Quantum Max Cut on a graph with 7 vertices and 12 edges

On 7 qubits, hᵢⱼ = (1 − SWAPᵢⱼ)/2 projects on a singlet. Bound the top eigenvalue λ of Σ hᵢⱼ over the 12 edges 1–2, 1–5, 2–3, 2–5, 3–4, 3–5, 3–6, 4–5, 4–6, 5–6, 5–7, 6–7.

Bounds are rounded outwards (lower ones down, upper ones up). Percentages come from the printed bounds, and the share of λ that the matching achieves is rounded down.

Any state's score bounds λ from below. A maximum cut, {1,3,4,7} | {2,5,6}, misses 2–5, 3–4, 5–6, and scores 9/2 as a product state. Singlets on the matching 2–3, 4–6, 5–7 leave 1/4 on the other edges, and score 3 + 9/4 = 5.25.

From above, a star of d edges has Σh ≤ (d+1)/2, so the positive parts of 2⟨h⟩ − 1 form a fractional matching. Its dual, yᵢ + yⱼ ≥ 1 with y = 1/2 on every vertex, gives λ ≤ (12 + 3.5)/2 = 7.75.

Squares of Hermitian operators are nonnegative, and expand by h² = h and {hᵢⱼ, hᵢₖ} = (hᵢⱼ + hᵢₖ − hⱼₖ)/2.
  (7 − 4h₁₂ − 5h₂₃ − 3h₂₅)² = 49 − 24h₁₂ − 27.5h₂₃ − 19.5h₂₅ − 10h₁₃ − 6h₁₅ − 7.5h₃₅, weight 6
  (8 − 4(h₂₃ + h₃₄) − 3(h₃₅ + h₃₆))² = 64 − 28(h₂₃ + h₃₄) − 22.5(h₃₅ + h₃₆) − 8h₂₄ − 6(h₂₅ + h₂₆ + h₄₅ + h₄₆) − 4.5h₅₆, weight 4
  (2 − (h₃₄ + h₄₅ + h₄₆))² = 4 − 2(h₃₄ + h₄₅ + h₄₆) − 0.5(h₃₅ + h₃₆ + h₅₆), weight 12
  (3 − (h₁₅ + h₃₅ + h₅₇) − 2h₄₅)² = 9 − 3(h₁₅ + h₃₅ + h₅₇) − 5h₄₅ − 0.5(h₁₃ + h₁₇ + h₃₇) − (h₁₄ + h₃₄ + h₄₇), weight 34
  (8 − 3h₃₆ − 5h₄₆ − 4(h₅₆ + h₆₇))² = 64 − 19.5h₃₆ − 27.5h₄₆ − 24(h₅₆ + h₆₇) − 7.5h₃₄ − 6(h₃₅ + h₃₇) − 10(h₄₅ + h₄₇) − 8h₅₇, weight 6
  (3 − 2(h₁₂ + h₁₅ + h₂₅))² = 9 − 6(h₁₂ + h₁₅ + h₂₅), weight 23
  (3 − 2(h₃₄ + h₃₆ + h₄₆))² = 9 − 6(h₃₄ + h₃₆ + h₄₆), weight 11
  (3 − 2(h₅₆ + h₅₇ + h₆₇))² = 9 − 6(h₅₆ + h₅₇ + h₆₇), weight 22
The weighted sum is ≥ 0, with constant 6×49 + 4×64 + 12×4 + 34×9 + 6×64 + 23×9 + 11×9 + 22×9 = 1792. Dropping non-edges, each coefficient of −h should reach 279:
  1–2: 6×24 + 23×6 = 282
  1–5: 6×6 + 34×3 + 23×6 = 276, short by 3
  2–3: 6×27.5 + 4×28 = 277, short by 2
  2–5: 6×19.5 + 4×6 + 23×6 = 279
  3–4: 4×28 + 12×2 + 34×1 + 6×7.5 + 11×6 = 281
  3–5: 6×7.5 + 4×22.5 + 12×0.5 + 34×3 + 6×6 = 279
  3–6: 4×22.5 + 12×0.5 + 6×19.5 + 11×6 = 279
  4–5: 4×6 + 12×2 + 34×5 + 6×10 = 278, short by 1
  4–6: 4×6 + 12×2 + 6×27.5 + 11×6 = 279
  5–6: 4×4.5 + 12×0.5 + 6×24 + 22×6 = 300
  5–7: 34×3 + 6×8 + 22×6 = 282
  6–7: 6×24 + 22×6 = 276, short by 3
Since h ≤ 1, λ ≤ (1792 + 9)/279 < 6.4552.

Diagonalization certifies 6.01539 ≤ λ ≤ 6.01540. Measured from the lower end, the stars are 29% off and these squares 7.3%. At level k of a hierarchy, a semidefinite program finds the best sum of squares of degree-k polynomials in Paulis or swaps:
  Pauli level 1 (21 moments): λ ≤ 7.6092, 26% off
  swap level 1 (126 moments): λ ≤ 6.0743, 0.98% off
  Pauli level 2 (126 moments): λ ≤ 6.0252, 0.16% off
  swap level 2 (231 moments, 2 s): λ ≤ 6.01540, <0.001% off

Uncertified ⟨h⟩ at swap level 1 (in brackets, the top eigenstate): 0.67 (0.69) on 1–2, 0.60 (0.59) on 1–5, 0.77 (0.77) on 2–3, 0.18 (0.14) on 2–5, 0.29 (0.16) on 3–4, 0.42 (0.50) on 3–5, 0.50 (0.47) on 3–6, 0.62 (0.64) on 4–5, 0.60 (0.68) on 4–6, 0.06 (0.03) on 5–6, 0.60 (0.60) on 5–7, 0.77 (0.74) on 6–7. The relaxation puts 7.545 on the 21 pairs within {1…7}, where a total spin ≥ 1/2 allows (7 − 1)(7 + 3)/8 = 7.5. That constraint alone gives 6.0691, closing 9% of the gap.

Total spin 7/2 scores 0. For each lower total spin S, the top eigenvalue, and its bound from swap level 1 with ⟨hS²⟩ = S(S+1)⟨h⟩ imposed:
  S = 5/2, irrep [6,1], dimension 7 − 1 = 6: 3.5; bound 3.501
  S = 3/2, irrep [5,2], dimension 21 − 7 = 14: 5.196; bound 5.197
  S = 1/2, irrep [4,3], dimension 35 − 21 = 14: 6.015; bound 6.055
Only S = 1/2 has a bound reaching λ.

By the printed squares alone, the matching achieves 5.25/6.4552 ≥ 81.3% of λ.